Stretching zero-point energy of N-chloromethylamine

Consider the 6 bonds of N-chloromethylamine (SMILES CNCl), leaving out all other motion: 1 is N–Cl (1.778 Å, a = 1.83 Å⁻¹); 2 is C–N (1.457 Å, a = 1.89 Å⁻¹); 3 is N–H (1.022 Å, a = 2.2 Å⁻¹); 4 is C–H (1.103 Å, a = 1.93 Å⁻¹); 5 is C–H (1.100 Å, a = 1.93 Å⁻¹); 6 is C–H (1.107 Å, a = 1.98 Å⁻¹). With Δrᵢ a bond's extension and aᵢ its Morse parameter, let xᵢ = aᵢΔrᵢ ∈ ℝ, pᵢ = −i∂/∂xᵢ and yᵢ = 1 − exp(−xᵢ). Wilson's kinetic matrix and B3LYP/def2-SVP force constants, rounded and without couplings under 0.4%, give symmetric matrices g and f. In cm⁻¹, H = p·gp + y·fy, with

p·gp = 5.65p₁² + 9.32p₂² + 86.8p₃² + 67.5(p₄² + p₅²) + 71.1p₆² − 2.9p₁p₂ − 2.1p₁p₃ − 3.3p₂p₃ − 3p₂p₄ − 3.4(p₂p₅ + p₅p₆) − 4.4p₂p₆ − 3.2p₄p₅ − 3.5p₄p₆,
y·fy = 22700y₁² + 36100(y₂² + y₅²) + 35400(y₃² + y₄²) + 32300y₆² + 3400y₁y₂ − 860y₁y₃ − 470y₁y₄ + 420y₁y₆ + 1800y₂y₄ + 1900y₂y₅ + 2900y₂y₆ + 370y₄y₆ + 500y₅y₆.

Bound its lowest eigenvalue E. All claims are about this model, not about experiment.

Bounds, including any figure marked "at least", are rounded outwards (lower ones down, upper ones up); within lower bounds, ε and d·η/2 are rounded up, and the bonds' energies down. The percentages below come from the printed numbers.

Uncoupled, each bond would be a Morse oscillator with energy √(gᵢᵢfᵢᵢ) − gᵢᵢ/4, in all 356.715 + 577.715 + 1731.218 + 1528.926 + 1544.134 + 1497.656 = 7236.364. Since |2gᵢⱼpᵢpⱼ| ≤ ε(gᵢᵢpᵢ² + gⱼⱼpⱼ²) for ε = |gᵢⱼ|/√(gᵢᵢgⱼⱼ), and likewise for f, paying for the cross terms leaves the shares (0.752, 0.527, 0.893, 0.89, 0.883, 0.863) of the gᵢᵢ and (0.907, 0.844, 0.984, 0.959, 0.965, 0.935) of the fᵢᵢ. So E ≥ 294.7 + 385.61 + 1623.8 + 1413.07 + 1426.05 + 1345.93 = 6489.16, and with one quantum in bond 1 the next level is at least 7072.2.

Completing a square with any vector field F(x) gives p·gp ≥ div F − F·g⁻¹F. Take F = N(y − η) for a matrix N with diagonal d, so that div F = Σdᵢ(1 − yᵢ), and put η = f⁻¹d/2. What remains is a quadratic form, and

E ≥ tr N − d·η/2 whenever f − Nᵀg⁻¹N ⪰ 0.

For N = diag(286.9, 452.9, 1689.5, 1481.8, 1497.2, 1453.5) that matrix has the pivots 7460, 12000, 1350, 2370, 1660, 0.467, and E ≥ 6861.8 − 68.77. The choice N = √(gf) makes the matrix vanish. Its trace is half the sum of the harmonic frequencies 697.4, 1150.7, 2999.3, 3092.0, 3146.6, 3507.3, which before their rounding is at least 7296.671. It has d = (353.21, 571.47, 1752.68, 1545.06, 1560.17, 1514.08) and η = (0.00785, 0.00553, 0.0249, 0.0216, 0.0213, 0.0228), whose unrounded values give d·η/2 ≤ 75.360.

From above, take the product of exp(−bᵢ(1 − mᵢ)xᵢ + bᵢyᵢ), with b = (63.39, 62.24, 20.19, 22.9, 23.13, 21.31) and means ⟨y⟩ = m = (0.00795, 0.00564, 0.0249, 0.0216, 0.0213, 0.0229). Its energy is 3580.90 (kinetic) + 3581.33 (variances) + 75.59 (m·fm). Ritz's method multiplies it by polynomials in y. Each distance below is to the best opposite bound, 7221.311 or 7221.374, relative to the anharmonic correction 75.360.

method | bound | distance | time
N diagonal | ≥ 6793.03 | 568% | 20 ms
N on bonds that meet (24 entries) | ≥ 7215.1 | 8.3% | 40 ms
N full (36 entries) | ≥ 7221.311 | 0.084% | 20 ms
degree 0 (1 function) | ≤ 7237.9 | 22% | 30 ms
degree 2 (28 functions) | ≤ 7221.76 | 0.60% | 40 ms
degree 4 (210 functions) | ≤ 7221.382 | 0.094% | 50 ms
degree 6 (924 functions) | ≤ 7221.374 | 0.084% | 70 ms

Temple's inequality cannot start, since 7072.2 is 149 below the trial energy. So 7221.311 ≤ E ≤ 7221.374 for N-chloromethylamine, and the uncoupled value is too high by at least 14.

Forcing some entries of N to zero, and maximizing its trace again, shows what the 5 kinds of pair with the largest |NᵢⱼNⱼᵢ| are worth; the loss is the fall in the lower bound. Couplings are relative to the geometric mean of the diagonal, and the correlation of the y's is the Ritz state's.

pairs | bonds | in g | in f | correlation | loss
(1,2) | N–Cl, C–N | −0.200 | 0.059 | −0.128 | 65
(2,3) | C–N, N–H | −0.058 | 0 | −0.026 | 51
(1,3) | N–Cl, N–H | −0.047 | −0.015 | −0.013 | 47
(4,5) | C–H, C–H | −0.024 | 0 | −0.011 | 37
(2,6) | C–N, C–H | −0.085 | 0.042 | −0.057 | 37

For other masses, recalculate the full N, and the Ritz value at degree 6 with b and m adapted to the new g. A deuteron on bond 3 makes g₃₃ = 46.35 and 6758.635 ≤ E ≤ 6758.701. A deuteron on bond 4 makes g₄₄ = 36.37 and 6816.850 ≤ E ≤ 6816.917. A deuteron on bond 5 makes g₅₅ = 36.37 and 6812.575 ≤ E ≤ 6812.642. A deuteron on bond 6 makes g₆₆ = 38.34 and 6824.835 ≤ E ≤ 6824.904. In this model deuterium therefore prefers bond 3 (N–H), by at least 53 cm⁻¹.

Gaps and ratios use the printed bounds unless stated. Intermediate decimals and uncertified values are each rounded from full precision. The final lower bound is that of the full N, kept to eight decimals.